Certifying the spin gap of the anion of oxamide in the Hubbard model

The neutral parent is C₂H₄N₂O₂, with the SMILES NC(=O)C(N)=O. Its six heavy atoms, numbered in that order, have one π orbital each, and the five bonds are 1–2–3, 4–5, 2–4 and 4–6. The Hamiltonian is H = −t Σ hᵢⱼ + Σ εᵢnᵢ + U Σ nᵢ↑nᵢ↓, where hᵢⱼ = Σσ (c†ᵢσ cⱼσ + h.c.) hops along a bond. Here t = 1 and U = 2, so energies are in units of t. The site energy εᵢ is −2.5 on nitrogens 1 and 5, −1 on oxygens 3 and 6, and 0 elsewhere.

For nine π electrons in this finite lattice model, E(S) is the lowest energy with total spin S. Which spin lies lowest, and by how much?

Bounds are rounded outwards (lower ones down, upper ones up). Gaps and percentages come from the rounded numbers.

The Hückel levels are −3.111, −2.807, −1.591, −1.316, 0.202 and 1.624, so nine free electrons leave an open shell, with one in the orbital at 0.202. Atom by atom, the frontier orbital is (0.19, −0.52, 0.43, −0.52, 0.19, 0.43) at 0.202.

S | multiplets | free electrons | E(S) ≤ (numerical eigenvector)
1/2 | 70 | −17.45 | −10.457
3/2 | 20 | −14.51 | −8.509

The trial states suggest Δ = E(3/2) − E(1/2) ≈ 1.948, but a positive lower bound on Δ needs a lower bound on E(3/2) above −10.457. We minimize ⟨H⟩ over moments for which ⟨A†B⟩ is a positive semidefinite matrix, and verify the dual solution in interval arithmetic. The sector enters as ⟨A†Z⟩ = 0 for Z = Σnᵢ − 9 and the total Sᶻ − S and S⁺, which annihilate a multiplet's top state. Operators that lead to an impossible sector are set to annihilate the state. Moments are averaged over the symmetry (1↔5, 2↔4, 3↔6). Rung 0 draws A and B from 1, cᵢσ, nᵢ, nᵢ↑nᵢ↓, cᵢ↑cᵢ↓ and the spins Sᵢ, and each later rung adds a family, all together with adjoints, spin-rotated images and i ↔ j.

rung | added | moments | seconds | E(1/2) ≥ | E(3/2) ≥ | Δ ≥ | Δ ≤
0 | – | 117 and 117 | 0.2 | −11.394 | −8.510 | 1.947 | 2.885
1 | nᵢ↓cᵢ↑ on the 6 atoms | 165 and 165 | 0.2 | −10.547 | −8.510 | 1.947 | 2.038
2 | Sᶻᵢcⱼ↑ + S⁻ᵢcⱼ↓ on the 5 bonds | 292 and 292 | 0.6 | −10.480 | −8.510 | 1.947 | 1.971
3 | Sᶻᵢcₖ↑ + S⁻ᵢcₖ↓ on the 6 pairs i, k two bonds apart | 539 and 539 | 2.3 | −10.470 | −8.510 | 1.947 | 1.961

Rung 0 is the first to prove Δ > 0, and the last bracket is 0.72% as wide as the expected gap. So the ground state is a doublet, and these bounds put every other spin at least 1.947 higher. Here the sectors are small enough for verified Cholesky factorizations of H − E. With the numerical eigenvectors they give −10.4572 ≤ E(1/2) ≤ −10.4571 and −8.5094 ≤ E(3/2) ≤ −8.5093, so 1.9477 ≤ Δ ≤ 1.9479. The differences of each rung's two lower bounds, 2.037, 1.970 and 1.960 from rung 1 on, are only estimates. At rung 3, a rotation-invariant mixture with only ⟨S²⟩ ≥ 15/4 has 253 moments and gives E(3/2) ≥ −8.984, a loss of 0.474. Keeping Sᶻ = 3/2 but dropping the condition on S⁺ gives −8.510, with no loss at these digits.

Some uncertified moments at rung 3, beside the symmetry-averaged trial states', are:

moment | S = 1/2, optimum | S = 1/2, trial | S = 3/2, optimum | S = 3/2, trial
⟨Sᶻ₁⟩ | 0.016 | 0.016 | 0.046 | 0.046
⟨Sᶻ₂⟩ | 0.104 | 0.104 | 0.366 | 0.366
⟨Sᶻ₃⟩ | 0.129 | 0.130 | 0.338 | 0.338
⟨h₁₂⟩ | 0.613 | 0.614 | 0.476 | 0.476
⟨h₂₃⟩ | 1.146 | 1.148 | 0.501 | 0.501
⟨h₂₄⟩ | 1.086 | 1.086 | 0.369 | 0.369
electrons per orbital at −2.807 | 1.991 | 1.991 | 2.000 | 2.000
electrons per orbital at −1.591 | 1.969 | 1.969 | 2.000 | 2.000
electrons per orbital at −1.316 | 1.979 | 1.981 | 1.000 | 1.000
electrons per orbital at 0.202 | 1.023 | 1.025 | 1.000 | 1.000
electrons per orbital at 1.624 | 0.050 | 0.046 | 1.000 | 1.000